A renormalized lower bound for the spin-½ XXZ J₁–J₂ chain with off-diagonal exchange

Each site n ∈ ℤ has a spin Sₙ of length ½ (ħ = 1), and

H = Σₙ [SˣₙSˣₙ₊₁ + SʸₙSʸₙ₊₁ − 0.5 SᶻₙSᶻₙ₊₁ − (SˣₙSˣₙ₊₂ + SʸₙSʸₙ₊₂) + 0.5 (SᶻₙSᶻₙ₊₂ + SᶻₙSˣₙ₊₁ + SˣₙSᶻₙ₊₁)].

Bound the ground-state energy per site, e, by consistent marginals that a matrix-product tensor compresses.

Bounds are rounded outwards (lower ones down, upper ones up). Gaps come from the printed numbers.

Turning every second spin by π about y makes the summand −SˣₙSˣₙ₊₁ + SʸₙSʸₙ₊₁ + 0.5 (SᶻₙSᶻₙ₊₁ + SᶻₙSᶻₙ₊₂) − SˣₙSˣₙ₊₂ − SʸₙSʸₙ₊₂ − 0.5 (SᶻₙSˣₙ₊₁ + SˣₙSᶻₙ₊₁), and all below is in that frame. Take the matrix-product state with A(↑) = [[−8, −3], [−3, 5]] and A(↓) = [[9, −3], [−3, −6]]. On the entries 11, 12, 22 of a symmetric M, its transfer map M → ΣAMAᵀ is [[145, −6, 18], [−3, −76, 3], [18, 6, 61]], with leading eigenvalue 148.74. Contracting with the fixed point [[0.830, −0.009], [−0.009, 0.170]] (shown rounded) on both sides gives ⟨SˣₙSˣₙ₊₁⟩ = 0.21395, ⟨SʸₙSʸₙ₊₁⟩ = −0.07224, ⟨SᶻₙSᶻₙ₊₁⟩ = 0.04576, ⟨SˣₙSˣₙ₊₂⟩ = 0.20541, ⟨SʸₙSʸₙ₊₂⟩ = 0.05440, ⟨SᶻₙSᶻₙ₊₂⟩ = −0.01738, ⟨SᶻₙSˣₙ₊₁⟩ = 0.02400 and ⟨SˣₙSᶻₙ₊₁⟩ = 0.02400, so e ≤ −0.5558. Bond dimension χ = 48 gives e ≤ −0.5861. The best product state found has −0.5203, which puts the correlation energy at about 0.0658. Gaps to −0.5861, in brackets below, are fractions of that.

Minimizing the energy over density matrices of a window whose left and right marginals agree gives e ≥ −0.753 on 3 sites (254%), −0.753 on 4 (254%), −0.627 on 5 (62%), −0.622 on 6 (55%) and −0.608 on 7 (33%), the last in 2 s.

Beyond six sites, keep only ω = (1⊗W⊗1)ρ(1⊗W⊗1)ᵀ, of side 4χ², where W sends the inner spins to the product of their matrices: ↑↑ → [[73, 9], [9, 34]], ↑↓ → [[−63, 42], [−42, −21]], ↓↑ → [[−63, −42], [42, −21]], ↓↓ → [[90, −9], [−9, 45]], and so on. If R and L multiply in one more spin's matrix on the right and on the left, the next length's ω′ ⪰ 0 has tr_right ω′ = (1⊗R)ω(1⊗R)ᵀ and tr_left ω′ = (L⊗1)ω(L⊗1)ᵀ. The true state meets all these conditions whatever the tensor, so each entry below is a lower bound on e. A column ends when it stalls, closes the gap or grows costly.

sites | side of ρ | the tensor above | a χ = 3 tensor with energy −0.5785 | a χ = 4 tensor with energy −0.5847
8 | 256 | −0.611 (38%), 0.3 s | −0.608 (33%), 0.7 s | −0.608 (33%), 3 s
12 | 4096 | −0.609 (35%), 0.4 s | −0.605 (29%), 2 s | −0.5956 (14%), 16 s
16 | 65536 | −0.608 (33%), 0.5 s | −0.604 (27%), 3 s | −0.5932 (11%), 27 s
24 | 2²⁴ | −0.608 (33%), 0.6 s | −0.604 (27%), 5 s | −0.5921 (9.1%), 60 s
32 | 2³² | −0.608 (33%), 0.8 s | −0.604 (27%), 6 s | not run

Compression leaves a gap of 0.0060 at best in this table, 3.7 times smaller than the 0.0219 of seven full sites. A random χ = 2 tensor gives −0.608 (33%) on 12 sites, which beats the tensor above there. Altogether −0.5921 ≤ e ≤ −0.5861. The lower bound comes from the table's entry for 24 sites and χ = 4, and the upper from the state with χ = 48, by separate certificates that are not printed.

uncertified mean, in the turned frame | optimum on 24 sites, χ = 4 | a trial state of large χ
SˣₙSˣₙ₊₁ | 0.1471 | 0.1762
SʸₙSʸₙ₊₁ | −0.1124 | −0.0823
SᶻₙSᶻₙ₊₁ | 0.0295 | 0.0292
SˣₙSˣₙ₊₂ | 0.1648 | 0.1890
SʸₙSʸₙ₊₂ | 0.1342 | 0.1028
SᶻₙSᶻₙ₊₂ | −0.0676 | −0.0622
SᶻₙSˣₙ₊₁ | 0.0144 | 0.0193
SˣₙSᶻₙ₊₁ | 0.0144 | 0.0193